Casimir bounds for spins 5/2 on a polyhedron of 10 triangles and 1 quadrilateral

All 8 sites have spin s = 5/2. H = Σ J Sᵢ·Sⱼ over 17 bonds:
J = 4 on 2–3, 2–8, 5–6, 5–8
J = 1 on 1–2, 1–3, 1–8, 2–4, 3–4, 3–6, 3–8, 4–5, 4–6, 5–7, 6–7, 6–8, 7–8
Bound E₀, the lowest of its 1,679,616 energies, by splitting H into solvable pieces.

Bounds are rounded outwards (lower ones down, upper ones up). Gaps, the slack and its shares come from the printed numbers.

If H is a sum of pieces, E₀ is at least the sum of their lowest eigenvalues. S(A) sums the spins on the sites A, so S(A)² = Σ s(s+1) + 2Σ Sᵢ·Sⱼ. Two such spins of sizes a and b, coupled to c (written a ⊗ b → c), have S(A)·S(B) = [c(c+1) − a(a+1) − b(b+1)]/2. Images are under (1 7)(2 5)(3 6).

Minimizing each bond, E₀ ≥ −13×(5/2)×(5/2 + 1) − 4×4×(5/2)×(5/2 + 1) = −253.75. That would need S₈·S(1,2,3,5,6,7) = −6×8.75 = −52.5, below its minimum −40.

A star is a site with some of its neighbours. A linear program shares the couplings among stars:
  0.5 S₃·S(1,2,4,6,8) ≥ −0.5×(5/2)×(25/2 + 1) = −16.875; likewise S₆·S(3,4,5,7,8)
  S₂·S(1,3,4,8) ≥ −(5/2)×(10 + 1) = −27.5; likewise S₅·S(4,6,7,8)
  0.5 S₃·S(1,2,4,8) ≥ −0.5×(5/2)×(10 + 1) = −13.75; likewise S₆·S(4,5,7,8)
  S₈·S(1,2,5,7) ≥ −(5/2)×(10 + 1) = −27.5
  2 S₂·S(3,8) ≥ −2×(5/2)×(5 + 1) = −30; likewise S₅·S(6,8)
Pairs in several pieces get their full J: 2×0.5 = 1 on 1–3, 3–4, 3–6, 3–8; 2 + 1 + 2×0.5 = 4 on 2–3; 2 + 2×1 = 4 on 2–8 (and pairs equivalent by symmetry). So E₀ ≥ −2×16.875 − 2×27.5 − 2×13.75 − 27.5 − 2×30 = −203.75. No weights do better: ⟨Sᵢ·Sⱼ⟩ = −6.25 on 1–2, 1–3, 2–4, 2–8, 3–4, 3–6, 3–8, 4–5, 4–6, 5–7, 5–8, 6–7, 6–8; −7.5 on 1–8, 7–8; −8.75 on 2–3, 5–6 obeys all such inequalities at this energy. But it makes S(1,2,3,8)² = 35 + 2×(−4×6.25 − 7.5 − 8.75) = −47.5, below its minimum 0.

Adding triangles and tetrahedra:
  0.5 S(1,2,3,8)² ≥ 0; likewise S(5,6,7,8)²
  1.5 S₂·S(3,8) ≥ −1.5×(5/2)×(5 + 1) = −22.5; likewise S₅·S(6,8)
  0.5 S(2,3,4)² ≥ 0.5×(1/2)×(3/2) = 0.375; likewise S(4,5,6)²
  0.5 S₃·S(2,6) ≥ −0.5×(5/2)×(5 + 1) = −7.5; likewise S₆·S(3,5)
  1.5 S₈·S(2,5) ≥ −1.5×(5/2)×(5 + 1) = −22.5
Pairs in several pieces get their full J: 1.5 + 2×1 + 0.5 = 4 on 2–3; 2×1.5 + 1 = 4 on 2–8; 2×0.5 = 1 on 3–6 (and pairs equivalent by symmetry). Subtract the squares' s(s+1) terms, 7×8.75 = 61.25. So E₀ ≥ −2×22.5 + 2×0.375 − 2×7.5 − 22.5 − 61.25 = −143. Bicliques such as S(4,8)·S(2,3,5,6) gain nothing.

S(A)², S(B)² and S(A)·S(B) commute, so mixed pieces are solvable too, bonded or not:
  S₈·S(1,2,3,5,6,7) + (9/34) S(1,2,3,5,6,7)² is least at 5/2 ⊗ 4 → 3/2: (−25/2) + (9/34)×20 = −245/34
  −(9/17) S(1,2,3)·S(5,6,7) + (4/17) S(1,2,3)² + (4/17) S(5,6,7)² is least at 15/2 ⊗ 15/2 → 15: −(9/17)×(225/4) + (4/17)×(255/4) + (4/17)×(255/4) = 15/68
  S₂·S(3,4,8) + (5/22) S(3,4,8)² is least at 5/2 ⊗ 11/2 → 3: (−65/4) + (5/22)×(143/4) = −65/8 [2 images]
  −(10/11) S₈·S(3,4,6) + (3/11) S(3,4,6)² is least at 5/2 ⊗ 7/2 → 6: −(10/11)×(35/4) + (3/11)×(63/4) = −161/44
  2 S₂·S(3,8) + (1/2) S(3,8)² is least at 5/2 ⊗ 5 → 5/2: 2×(−15) + (1/2)×30 = −15 [2 images]
  −(6/11) S₈·S(3,6) + (5/22) S(3,6)² is least at 5/2 ⊗ 3 → 11/2: −(6/11)×(15/2) + (5/22)×12 = −15/11
Pairs in several pieces get their full J: 9/17 + 8/17 = 1 on 1–2, 1–3; 9/17 − 9/17 = 0 on 1–5, 1–6, 1–7, 2–5, 2–6; 2 + 1 + 9/17 + 8/17 = 4 on 2–3; 2 + 2×1 = 4 on 2–8; 6/11 + 5/11 = 1 on 3–4; 6/11 + 9/17 + 5/11 − 9/17 = 1 on 3–6; 2×1 + 5/11 − 6/11 − 10/11 = 1 on 3–8; 2×5/11 − 10/11 = 0 on 4–8 (and pairs equivalent by symmetry). Subtract the squares' s(s+1) terms, (84/11)×(35/4) = 735/11. So E₀ ≥ −245/34 + 15/68 − 2×65/8 − 161/44 − 2×15 − 15/11 − 735/11 = −93557/748.

Any state's mean energy bounds E₀ from above. A collinear state with 3, 6, 8 down frustrates 1–2, 2–4, 3–6, 3–8, 4–5, 5–7, 6–8 and gives −4×25 − 6×6.25 + 7×6.25 = −93.75. In a coupled state Sᵢ acts as gᵢS(A) (projection theorem), with g = 1 at first. Joining A to B adds the energy K times the product S(A)·S(B), where K = Σ J gᵢgⱼ over the bonds between them:
  Align S(1,2) to 5: g = 1/2, inner bonds 1×6.25 = 6.25.
  Align S(4,8) to 5: g = 1/2.
  Align S(5,7) to 5: g = 1/2, inner bonds 1×6.25 = 6.25.
  S(1,2) with S₃, 5 ⊗ 5/2 → 5/2: product (8.75 − 30 − 8.75)/2 = −15, K = 1×(1/2) + 4×(1/2) = 2.5, energy −37.5; g scales by (30 − 15)/8.75 = 12/7 and −5/7.
  S(1,2,3) with S(4,8), 5/2 ⊗ 5 → 5/2: product (8.75 − 8.75 − 30)/2 = −15, K = 2×1×(1/2)×(6/7) + 4×(1/2)×(6/7) + 2×1×(−5/7)×(1/2) = 13/7, energy −195/7; g scales by (8.75 − 15)/8.75 = −5/7 and 12/7.
  S(1,2,3,4,8) with S₆, 5/2 ⊗ 5/2 → 5: product (30 − 8.75 − 8.75)/2 = 6.25, K = 1×(25/49) + 2×1×(6/7) = 109/49, energy 2725/196; g scales by 1/2 and 1/2.
  S(1,2,3,4,6,8) with S(5,7), 5 ⊗ 5 → 0: product (0 − 30 − 30)/2 = −30, K = 2×1×(3/7)×(1/2) + 4×(1/2)×(1/2) + 1×(1/2)×(1/2) + 4×(3/7)×(1/2) = 71/28, energy −1065/14.
So E₀ ≤ 2×6.25 − 37.5 − 195/7 + 2725/196 − 1065/14 < −115.02, with S = 0.

method | certified E₀ | relative gap to −117.44
17 bonds | ≥ −253.75 | 116%
+ 150 stars | ≥ −203.75 | 73%
+ 14 triangles and tetrahedra | ≥ −143.00 | 22%
+ 31 bicliques | ≥ −143.00 | 22%
8 pieces as above | ≥ −125.08 | 6.5%
best mixed pieces found (<0.1 s) | ≥ −124.76 | 6.2%
SDP, ⟨O†O⟩ ≥ 0 for O linear in the spins (16 moments, <0.1 s) | ≥ −136.53 | 16%
SDP, O quadratic (230 moments, 0.1 s) | ≥ −118.73 | 1.1%
collinear | ≤ −93.75 | 20%
coupled | ≤ −115.02 | 2.1%
matrix-product state (80 multiplets kept, S = 3, 3 s) | ≤ −117.44 | 0

Uncertified ⟨Sᵢ·Sⱼ⟩, averaged over images, in the matrix-product state (coupled state in brackets): 5.46 (6.25) on 1–2, −7.02 (−7.50) on 1–3, −5.29 (−6.43) on 1–8, −7.17 (−7.50) on 2–3, −2.23 (−6.43) on 2–4, −6.73 (−6.43) on 2–8, −0.09 (5.36) on 3–4, 2.42 (3.19) on 3–6, 4.85 (5.36) on 3–8. The last split's slack, −117.44 + 125.08 = 7.64, divides among its pieces by how far their means in that state (from unrounded correlations) exceed their minima:
piece | mean | minimum | share with images
S₂·S(3,4,8) + (5/22) S(3,4,8)² | −7.0 | −8.125 | 29%
2 S₂·S(3,8) + 0.5 S(3,8)² | −14.20 | −15 | 21%
−(10/11) S₈·S(3,4,6) + (3/11) S(3,4,6)² | −2.44 | −161/44 | 16%
−(6/11) S₈·S(3,6) + (5/22) S(3,6)² | −0.2 | −15/11 | 15%
−(9/17) S(1,2,3)·S(5,6,7) + (4/17) S(1,2,3)² + (4/17) S(5,6,7)² | 1.00 | 15/68 | 10%
S₈·S(1,2,3,5,6,7) + (9/34) S(1,2,3,5,6,7)² | −6.56 | −245/34 | 8%
Rounding makes the shares total 99%.